Two protons and two neutrons in the 0g9/2 shell with a Gaussian force: bounds on the lowest I = 8, T = 0 level

Two protons and two neutrons occupy one j = 9/2 orbit, a finite basis of 20 states, as in the simplest model of ⁸⁴Mo on a ⁸⁰Zr core. In MeV,
H = −2 n₀ − 1.43 n₁ − 1.39 n₂ − 1.3 n₃ − 0.8 n₄ − 1.15 n₅ − 0.47 n₆ − 1.26 n₇ − 0.3 n₈ − 2.7 n₉,
where n_J counts the pairs of angular momentum J = 0, …, 9 (isospin 1 for even J, 0 for odd). The pair energies come, scaled and rounded, from an attraction ∝ exp(−r²/μ²) that acts only in even partial waves, with μ = 1.5 in units of the oscillator length. Bound E, the lowest of the seven levels with total spin I = 8 and isospin T = 0.

After allowing for any numerical error, bounds are rounded outwards (lower ones down, upper ones up), and the certificate's collected terms down. Gaps and percentages come from the printed numbers.

⟨H⟩ depends only on the mean n_J ≥ 0, so minimizing it under any conditions that every state obeys bounds E from below. There are 4·3/2 = 6 pairs, so E ≥ 6·(−2.7) = −16.2. Written as a sum over pairs, T² fixes Y = n₀ + n₂ + n₄ + n₆ + n₈ at T(T + 1)/2 + 3·4·2/8 = 3. Likewise I² fixes X = 2 n₁ + 6 n₂ + 12 n₃ + 20 n₄ + 30 n₅ + 42 n₆ + 56 n₇ + 72 n₈ + 90 n₉ at I(I + 1) + 4·2·j(j + 1) = 72 + 198 = 270. These sum rules give −14.10, at n₀ = 3 and n₉ = 3.

The square of the rank-k multipole operator (k = 2, …, 9) can't be negative. Recoupled into pairs, it is G_k = 4 + 2 Σ R_k(J) n_J ≥ 0, with R_k(J) = −10(−1)^J{9/2 9/2 J; 9/2 9/2 k} (a 6j symbol). The isovector one (k ≥ 1) is G′_k = 12 + 2 (Σ_(J even) − 3 Σ_(J odd)) R_k(J) n_J ≥ 0. The SO(5) quasi-spin Casimir gives n₀ = [(4 − v)(22 − v)/4 + t(t + 1)]/10 at seniority v and reduced isospin t. State counting allows (v, t) = (2, 1) and (4, 0), with n₀ = 6/5 and 0, so n₀ ≤ 6/5.

Of these 18 inequalities the minimum violates six. Each step imposes the violated one that raises the bound most. Only the closest runners-up are named.
1. G′₁ = 12 − (198 n₀ − 570 n₁ + 174 n₂ − 450 n₃ + 118 n₄ − 234 n₅ + 30 n₆ + 78 n₇ − 90 n₈ + 486 n₉)/99 is −96/11 there. Imposing G′₁ ≥ 0 gives E ≥ −12.05, at n₀ = 9/4, n₁ = 27/44, n₈ = 3/4 and n₉ = 105/44. In its place, G₉ (which was −2.0) would give −12.74, n₀ ≤ 6/5 would give −12.85 and G₅ (which was −1.7) would give −13.63.
2. Imposing n₀ ≤ 6/5 gives E ≥ −11.51, at n₀ = 6/5, n₁ = 27/44, n₂ = 63/55, n₈ = 36/55 and n₉ = 105/44. In its place, G₅ (which was −1.1) would give −11.85, G₃ (which was −0.76) would give −11.91 and G₇ (which was −0.36) would give −11.99.
Now all 18 hold. For a certificate, subtract the conditions with rounded multipliers, collect terms, and give all 6 pairs the lowest coefficient:
H ≥ H − 0.1915 G′₁ − 0.5109 (6/5 − n₀) − 1.444 (Y − 3) − 0.008778 (X − 270)
≥ 3.790 − 2.551 n₀ − 2.551 n₁ − 2.551 n₂ − 2.276 n₃ − 2.192 n₄ − 1.866 n₅ − 2.225 n₆ − 1.601 n₇ − 2.551 n₈ − 2.550 n₉
≥ 3.790 − 6·2.551 ≥ −11.52. The unrounded certificate, which isn't printed, proves the stronger −11.51.
Leaving out one group at a time, the linear program falls to −12.74 without the G′_k and to −11.84 without seniority, and can spare the even-rank G_k or the odd-rank G_k.

Trial states in this sector bound E from above. One of greatest G₂, with n_J ≈ 0.54, 0.35, 0.83, 0.90, 0.13, 0.23, 0.01, 0.02, 1.49, 1.50, gives E ≤ −8.78. The best I = 8, T = 0 vector in 55 determinants (10 ms), with n_J ≈ 0.14, 0.12, 0.69, 0.40, 1.32, 0.40, 0.71, 0.15, 0.15, 1.93, gives E ≤ −9.22. The best vector's excess of 2.30 MeV over −11.52 comes from the certificate's terms (multiplier times value in the unrounded state), led by 0.5109·1.06 for (6/5 − n₀) (24%), 0.1915·2.70 for G′₁ (22%), 0.359·1.32 for n₄ (21%), 0.685·0.398 for n₅ (12%) and 0.326·0.707 for n₆ (10%).

For O of the form a†a†a† (T1) or a†a†a (T2), the three-body terms of O†O + OO† ≥ 0 cancel, which leaves 49 matrix conditions on the n_J, of size ≤ 10. Step 2 violates five, above all T2 at rank 7/2 and isospin 3/2. That one implies 15 n₀ + 91 n₁ + 15 n₂ + 90 n₃ + 20 n₄ + 66 n₅ + 29 n₆ + 32 n₇ + 52 n₈ − 66 n₉ ≥ 0, where step 2 has −32, and this cut alone gives −11.09. With all 49, a minimum (uncertified) has n_J ≈ 1.20, 0.58, 0.94, 0.18, 0.00, 0.00, 0.00, 0.07, 0.86, 2.17.
conditions | E ≥ | gap | time
sum rules | −14.10 | 227% | <1 ms
linear program | −11.51 | 107% | 2 ms
+ T1 | −11.51 | 107% | 30 ms
+ T2 | −10.98 | 82% | 80 ms
Gaps to the upper bound are shares of the 2.15 MeV of binding below −7.07, the mean energy of all T = 0 states. So −10.98 ≤ E ≤ −9.22 MeV, with the lower bound from the T2 row, whose own certificate isn't printed.

Nearby spins have these numbers of levels, two lower bounds and upper bound.
I | levels | linear program | + T1, T2 | E ≤
4 | 7 | −11.97 | −11.49 | −10.67
5 | 4 | −11.27 | −10.55 | −8.15
6 | 7 | −11.78 | −11.28 | −9.94
7 | 4 | −11.04 | −10.37 | −8.00
8 | 7 | −11.51 | −10.98 | −9.22
9 | 3 | −10.74 | −10.13 | −8.22
10 | 5 | −10.57 | −9.93 | −8.59
11 | 2 | −10.37 | −9.72 | −7.44
A further trial vector, of unrestricted spin, puts the lowest T = 0 level at or below −11.64. Run on all 15 possible spins, listed or not, the linear program leaves I = 0, 2, 4 or 6 for it, the least bound among the rest being −11.51 at I = 8. Adding T1 and T2 proves that I = 0, the least bound among the rest being −11.63 at I = 2.